Consistent marginals for the spin-(1, ½) Heisenberg ladder with unequal legs, and with four-spin exchange

Each cell n ∈ ℤ has spins aₙ and bₙ of lengths 1 and ½ (ħ = 1), and

H = Σₙ [aₙ·aₙ₊₁ + 0.5 bₙ·bₙ₊₁ + 0.75 aₙ·bₙ − 0.5 (aₙ·aₙ₊₁)(bₙ·bₙ₊₁)].

Bound the ground-state energy per cell, e, by requiring a cluster's density matrix to look translation invariant.

Gaps and percentages come from the printed, rounded numbers, unless stated otherwise.

On the consecutive sites a₁, b₁, a₂, b₂, a₃ (written a₁…a₃), sharing each term equally among its copies gives

K = (1/2) (a₁·a₂ + a₂·a₃ + b₁·b₂) + (3/8) (a₁·b₁ + a₂·b₂) − (1/2) (a₁·a₂)(b₁·b₂),

whose translates add up to H. The lowest sectors of K begin at −1.928 for total spin 0 (4 multiplets), −2.6506 for 1 (9) and −1.434 for 2 (8). So e ≥ −2.6506 (bounds are verified and rounded outwards). Averaged over translations, the true state has the same reduced density matrix (marginal) on a₁b₁a₂ and a₂b₂a₃, and minimizing ⟨K⟩ under that condition raises the bound to −2.5852. To see what matters, each row below requires one more operator to have the same mean on all its copies in the cluster. Each was picked for its gain and simplicity, from up to 13 tried at that step.

operator | copies' means in the previous optimal density matrix | e ≥ | part of the full gain so far | lost if only this row is dropped (from unrounded values)
aₙ·aₙ₊₁ | −1.63, −1.22 | −2.6211 | 45% | 54%
bₙ·aₙ₊₁ | 0.346, 0.298 | −2.5977 | 81% | 34%
aₙ·bₙ | −0.46, −0.37 | −2.5886 | 95% | 18%
{bₙ·aₙ, aₙ·aₙ₊₁} (anticommutator) | 0.84, 1.00 | −2.5858 | 99% | 4%

The multipliers of these conditions add terms that cancel between translates. Rounded, they give the certificate

K′ = 0.3 a₁·a₂ + 0.7 a₂·a₃ + 0.5 b₁·b₂ + 0.1 a₁·b₁ + 0.65 a₂·b₂ − 0.5 (a₁·a₂)(b₁·b₂) + 0.7 b₁·a₂ − 0.7 b₂·a₃ − 0.05 {b₁·a₁, a₁·a₂} + 0.05 {b₂·a₂, a₂·a₃}.

The lowest sectors of K′ begin at −2.030 for total spin 0, −2.58605 for 1 and −2.218 for 2. So e ≥ −2.5861. The last row's −2.5858 uses the multipliers before rounding, and the full −2.5852 uses all the conditions, in separate certificates.

Matrix-product states of bond dimension χ give e ≤ −2.026 (χ = 2), −2.201 (χ = 4), −2.244 (χ = 8), −2.260 (χ = 16) and −2.263 (χ = 32). The best product state found has −1.625, so the correlation energy is about 0.638. The table's three lower bounds impose no condition, equal means for the terms of H, and equal marginals. The gap from the third to −2.263 is given relative to the correlation energy.

best cluster tried of each length | states | no condition | terms of H | marginals | gap | time
a₁…b₂ | 36 | −3.257 | −3.257 | −3.257 | 156% | 0.06 s
a₁…a₃ | 108 | −2.6506 | −2.614 | −2.5852 | 51% | 0.1 s
b₁…a₄ | 216 | −2.525 | −2.436 | −2.410 | 23% | 0.1 s
b₁…b₄ | 432 | −2.481 | −2.410 | −2.395 | 21% | 0.2 s
a₁…b₄ | 1296 | −2.528 | −2.395 | −2.395 | 21% | 0.4 s
a₁…a₅ | 3888 | −2.400 | −2.338 | −2.323 | 9.4% | 7 s

Hence −2.323 ≤ e ≤ −2.263. The lower bound comes from the marginals on a₁…a₅, by a separate certificate that is not printed. On a₁…a₅, operators outside H close 20% of the gap left at −2.338.

uncertified mean | optimum on 5 spins | on 9 | trial state
aₙ·aₙ₊₁ | −1.476 | −1.333 | −1.286
bₙ·bₙ₊₁ | −0.656 | −0.379 | −0.365
aₙ·bₙ | −0.381 | −0.649 | −0.657
(aₙ·aₙ₊₁)(bₙ·bₙ₊₁) | 0.991 | 0.625 | 0.604
bₙ·aₙ₊₁ | 0.334 | 0.434 | 0.423
{bₙ·aₙ, aₙ·aₙ₊₁} | 0.916 | 1.392 | 1.348

The optimum has entropy 1.59 bits on a₁…a₃ but 2.64 on a₁b₁a₂, a drop that no translation-invariant state can have. On a₁…a₅ the drop is 0.60 bits.

With coefficient g on O = (aₙ·aₙ₊₁)(bₙ·bₙ₊₁), equal marginals within a₁…b₄ and freshly optimized trial states with χ ≤ 16 give:

g | e ≥ | e ≤ | product state | gap | ⟨O⟩ at the optimum | in the trial state
−0.25 | −2.228 | −2.112 | −1.563 | 21% | 0.649 | 0.575
−0.5 | −2.395 | −2.260 | −1.625 | 21% | 0.682 | 0.601
−0.75 | −2.569 | −2.413 | −1.688 | 22% | 0.710 | 0.622
−1 | −2.749 | −2.570 | −1.750 | 22% | 0.734 | 0.639
−1.5 | −3.126 | −2.896 | −1.875 | 23% | 0.771 | 0.663